Building Bazley's bound for ¹Ag, ³B₃u and ³B₂u in He₄⁶⁺ (75° rhombus, R = 1.25 bohr)

Two electrons move in the continuum around fixed nuclei: He(1), He(2), He(3) and He(4) go round a rhombus of side R, whose angle at He(1) is 75°, where R = 1.25. In atomic units Ĥ = h₁ + h₂ + 1/r₁₂, with h = −∇²/2 − 2/r_He(1) − 2/r_He(2) − 2/r_He(3) − 2/r_He(4). Energies omit the nuclear repulsion, 4·4/1.25 + 4/1.522 + 4/1.983 ≈ 17.445. The point group is D2h, with He(1) at (0.99, 0, 0), He(2) at (0, 0.76, 0), He(3) at (−0.99, 0, 0) and He(4) at (0, −0.76, 0). In each of the sectors ¹Ag (totally symmetric), ³B₃u (transforming like x) and ³B₂u (transforming like y), the levels are E₀ ≤ E₁ ≤ …, with each multiplet counted once. Which configurations carry the lower bound on E₀?

Bounds are rounded outwards (lower ones down, upper ones up). Gaps and percentages come from the printed numbers.

The states of h below −2.6 are counted by the eigenvalues above 1 of its Birman–Schwinger kernel. Expanding that in 1540 Sturmians, with a bound on the rest, shows that eigenvalue number 13 is at most 0.951, so there are only 12: 4×ag + 2×b₃u + 2×b₂u + b₁u + b₁g + b₂g + b₃g. Gaussian orbitals |i⟩ approximate those, and b₁u + 2×b₃u + 3×ag + 2×b₂u + b₁g + b₂g + b₃g more, marked °, allow for correlation. Bounds on their residuals prove h ≥ Σ eᵢ|i⟩⟨i| − 2.6(1 − P), where P projects on all 23. These are the main ones used below, with their radius about the centre of charge, their mean inverse distance from each kind of centre (which shows where they sit) and their e:

orbital | √⟨r²⟩ | ⟨1/r_He(1)⟩ | ⟨1/r_He(2)⟩ | e
1ag | 0.892 | 1.06 | 1.27 | −7.356
1b₃u | 1.14 | 1.43 | 0.83 | −5.943
1b₂u | 1.04 | 0.78 | 1.54 | −5.850
2ag | 1.26 | 1.25 | 1.04 | −4.671
1b₁u | 1.3 | 0.74 | 0.81 | −4.245
3ag | 1.7 | 0.65 | 0.77 | −3.497
1b₁g | 1.6 | 0.73 | 0.74 | −3.346
2b₂u | 2.2 | 0.51 | 0.68 | −2.804
2b₃u | 2.3 | 0.62 | 0.51 | −2.753
5ag° | 1.7 | 1.10 | 0.91 | −1.995
6ag° | 1.8 | 0.72 | 0.94 | −1.757
2b₁g° | 1.8 | 0.74 | 0.79 | −1.583
4b₃u° | 2.0 | 0.91 | 0.68 | −1.143
4b₂u° | 1.9 | 0.63 | 1.14 | −1.105

Without repulsion a configuration has its bare energy, the sum of its e. A state with an electron outside P is only known to lie above −7.356 − 2.6 = −9.956, a ceiling on every bound from these orbitals. Bazley's projection restores part of the repulsion: by Cauchy–Schwarz, 1/r₁₂ is at least the operator that is (Q r₁₂ Q)⁻¹ on a set Q of configurations and 0 elsewhere, so that replacement lowers every level. A bound is set either by an eigenvalue of the matrix inside Q or by something left outside. Q starts from the lowest configuration. Each later step adds the lowest one outside if that holds the bound down, and otherwise the one that gains most at that step. The first few give a certificate: with their bare energies D on a diagonal and a rounded matrix M ≥ Q r₁₂ Q, completing squares in D + M⁻¹ − x leaves as many negative ones as there are eigenvalues below x. That is done with the exact M⁻¹ and shown rounded, without terms under 0.0005, and rounding M and x can leave it a little below the table's row for the same configurations. The conclusions use each table's last row, and not these short certificates.

¹Ag has 7·8/2 (ag⊗ag) + 4·5/2 (b₃u⊗b₃u) + 4·5/2 (b₂u⊗b₂u) + 2·3/2 (b₁u⊗b₁u) + 2·3/2 (b₁g⊗b₁g) + 2·3/2 (b₂g⊗b₂g) + 2·3/2 (b₃g⊗b₃g) = 60 configurations. From above, 128 correlated Gaussians give −13.6844, which leaves 1.0276 to recover from bare (1ag)².

added to Q | its bare energy | bound set by | E₀ ≥ | recovered
(1ag)² | −7.356 − 7.356 = −14.712 | Q's matrix | −13.851 | 83.8%
1ag 3ag | −7.356 − 3.497 = −10.853 | Q's matrix | −13.824 | 86.4%
(1b₃u)² | −5.943 − 5.943 = −11.886 | Q's matrix | −13.802 | 88.6%
(1b₂u)² | −5.850 − 5.850 = −11.700 | Q's matrix | −13.780 | 90.7%
1ag 6ag° | −7.356 − 1.757 = −9.113 | Q's matrix | −13.770 | 91.7%
(1b₁u)² | −4.245 − 4.245 = −8.490 | Q's matrix | −13.766 | 92.1%
(2ag)² | −4.671 − 4.671 = −9.342 | Q's matrix | −13.762 | 92.4%
all 60 |  | Q's matrix | −13.721 | 96.4%

For the first three, with x = −13.804:

rows of M | rows of M⁻¹, to four decimals | diagonal of D + M⁻¹ − x
1.162  −0.271  −0.242 | 0.9226  0.1353  0.1462 | 0.0146
−0.271  1.750  0.091 | 0.1353  0.5931  −0.0147 | 3.5441
−0.242  0.091  1.443 | 0.1462  −0.0147  0.7184 | 2.6364

The quadratic form is about 3.544(v₂ + 0.038v₁ − 0.004v₃)² + 2.636(v₃ + 0.056v₁)² + 0.0012v₁². Outside Q nothing is below 1ag 2ag at −12.027, so E₀ ≥ −13.804, against the table's −13.802.

³B₃u has 7·4 (ag⊗b₃u) + 4·2 (b₂u⊗b₁g) + 2·2 (b₁u⊗b₂g) = 40 configurations. From above, 128 correlated Gaussians give −12.6005, which leaves 0.6985 to recover from bare 1ag 1b₃u.

added to Q | its bare energy | bound set by | E₀ ≥ | recovered
1ag 1b₃u | −7.356 − 5.943 = −13.299 | Q's matrix | −12.668 | 90.3%
1b₃u 2ag | −5.943 − 4.671 = −10.614 | Q's matrix | −12.651 | 92.8%
1b₃u 3ag | −5.943 − 3.497 = −9.440 | Q's matrix | −12.642 | 94.1%
1ag 2b₃u | −7.356 − 2.753 = −10.109 | Q's matrix | −12.637 | 94.8%
1ag 4b₃u° | −7.356 − 1.143 = −8.499 | Q's matrix | −12.632 | 95.5%
1b₂u 1b₁g | −5.850 − 3.346 = −9.196 | Q's matrix | −12.629 | 95.9%
1b₃u 5ag° | −5.943 − 1.995 = −7.938 | Q's matrix | −12.626 | 96.3%
all 40 |  | Q's matrix | −12.611 | 98.5%

For the first three, with x = −12.643:

rows of M | rows of M⁻¹, to four decimals | diagonal of D + M⁻¹ − x
1.585  −0.312  −0.234 | 0.6627  0.1056  0.0745 | 0.0067
−0.312  1.890  0.097 | 0.1056  0.5473  −0.0146 | 2.5763
−0.234  0.097  1.945 | 0.0745  −0.0146  0.5238 | 3.7268

The quadratic form is about 3.727(v₃ + 0.020v₁ − 0.004v₂)² + 2.576(v₂ + 0.041v₁)² + 0.0009v₁². Outside Q nothing is below 1ag 2b₃u at −10.109, so E₀ ≥ −12.643, against the table's −12.642.

³B₂u has 7·4 (ag⊗b₂u) + 4·2 (b₃u⊗b₁g) + 2·2 (b₁u⊗b₃g) = 40 configurations. From above, 128 correlated Gaussians give −12.4731, which leaves 0.7329 to recover from bare 1ag 1b₂u.

added to Q | its bare energy | bound set by | E₀ ≥ | recovered
1ag 1b₂u | −7.356 − 5.850 = −13.206 | Q's matrix | −12.542 | 90.6%
1b₂u 3ag | −5.850 − 3.497 = −9.347 | Q's matrix | −12.521 | 93.5%
1b₂u 6ag° | −5.850 − 1.757 = −7.607 | Q's matrix | −12.513 | 94.6%
1ag 2b₂u | −7.356 − 2.804 = −10.160 | Q's matrix | −12.506 | 95.5%
1ag 4b₂u° | −7.356 − 1.105 = −8.461 | Q's matrix | −12.501 | 96.2%
1b₃u 1b₁g | −5.943 − 3.346 = −9.289 | Q's matrix | −12.498 | 96.6%
1b₃u 2b₁g° | −5.943 − 1.583 = −7.526 | Q's matrix | −12.496 | 96.9%
all 40 |  | Q's matrix | −12.483 | 98.6%

For the first three, with x = −12.514:

rows of M | rows of M⁻¹, to four decimals | diagonal of D + M⁻¹ − x
1.506  −0.324  −0.134 | 0.6990  0.1309  0.0770 | 0.0070
−0.324  1.960  −0.390 | 0.1309  0.5567  0.1248 | 3.7237
−0.134  −0.390  1.880 | 0.0770  0.1248  0.5633 | 5.4703

The quadratic form is about 5.470(v₃ + 0.014v₁ + 0.023v₂)² + 3.721(v₂ + 0.035v₁)² + 0.0015v₁². Outside Q nothing is below 1b₂u 2ag at −10.521, so E₀ ≥ −12.514, against the table's −12.513.

Taking out of the full Q every configuration with an orbital of one symmetry lowers the bounds by:

orbitals | ¹Ag | ³B₃u | ³B₂u
ag | 0.991 (to bare (1ag)²) | 0.688 (to bare 1ag 1b₃u) | 0.723 (to bare 1ag 1b₂u)
b₂u | 0.035 | 0.006 | 0.723 (to bare 1ag 1b₂u)
b₃u | 0.032 | 0.688 (to bare 1ag 1b₃u) | 0.007
b₁u | 0.010 | 0.002 | 0.003
b₁g | 0.002 | 0.006 | 0.007
b₃g | 0.001 | unused | 0.003
b₂g | 0.001 | 0.002 | unused

The full bounds took 16 s. In the vector that attains each (uncertified), the slack comes from the projected repulsion and from replacing h by e. Those two parts reach from the unrounded bound up to that vector's own true energy, and so need not add up to the gap to the Gaussians' upper bound. That gap is also given relative to the ionization energy (the ion's ground energy, from a separate trial function, less this level's upper bound: −7.355 + 13.684 = 6.329 for ¹Ag, −7.355 + 12.600 = 5.245 for ³B₃u, −7.355 + 12.473 = 5.118 for ³B₂u).

sector | leading weights | true − projected repulsion | ⟨h₁ + h₂⟩ − bare | gap
¹Ag | (1ag)² 0.984, (1b₂u)² 0.0050, (1b₃u)² 0.0049 | 0.9790 − 0.9405 = 0.0385 | 0.0031 | 0.0366 (0.58%)
³B₃u | 1ag 1b₃u 0.995, 1b₃u 2ag 0.0024, 1b₃u 3ag 0.00060 | 0.6811 − 0.6742 = 0.0069 | 0.0035 | 0.0105 (0.20%)
³B₂u | 1ag 1b₂u 0.996, 1b₂u 3ag 0.0014, 1ag 2b₂u 0.00071 | 0.7183 − 0.7103 = 0.0080 | 0.0024 | 0.0099 (0.19%)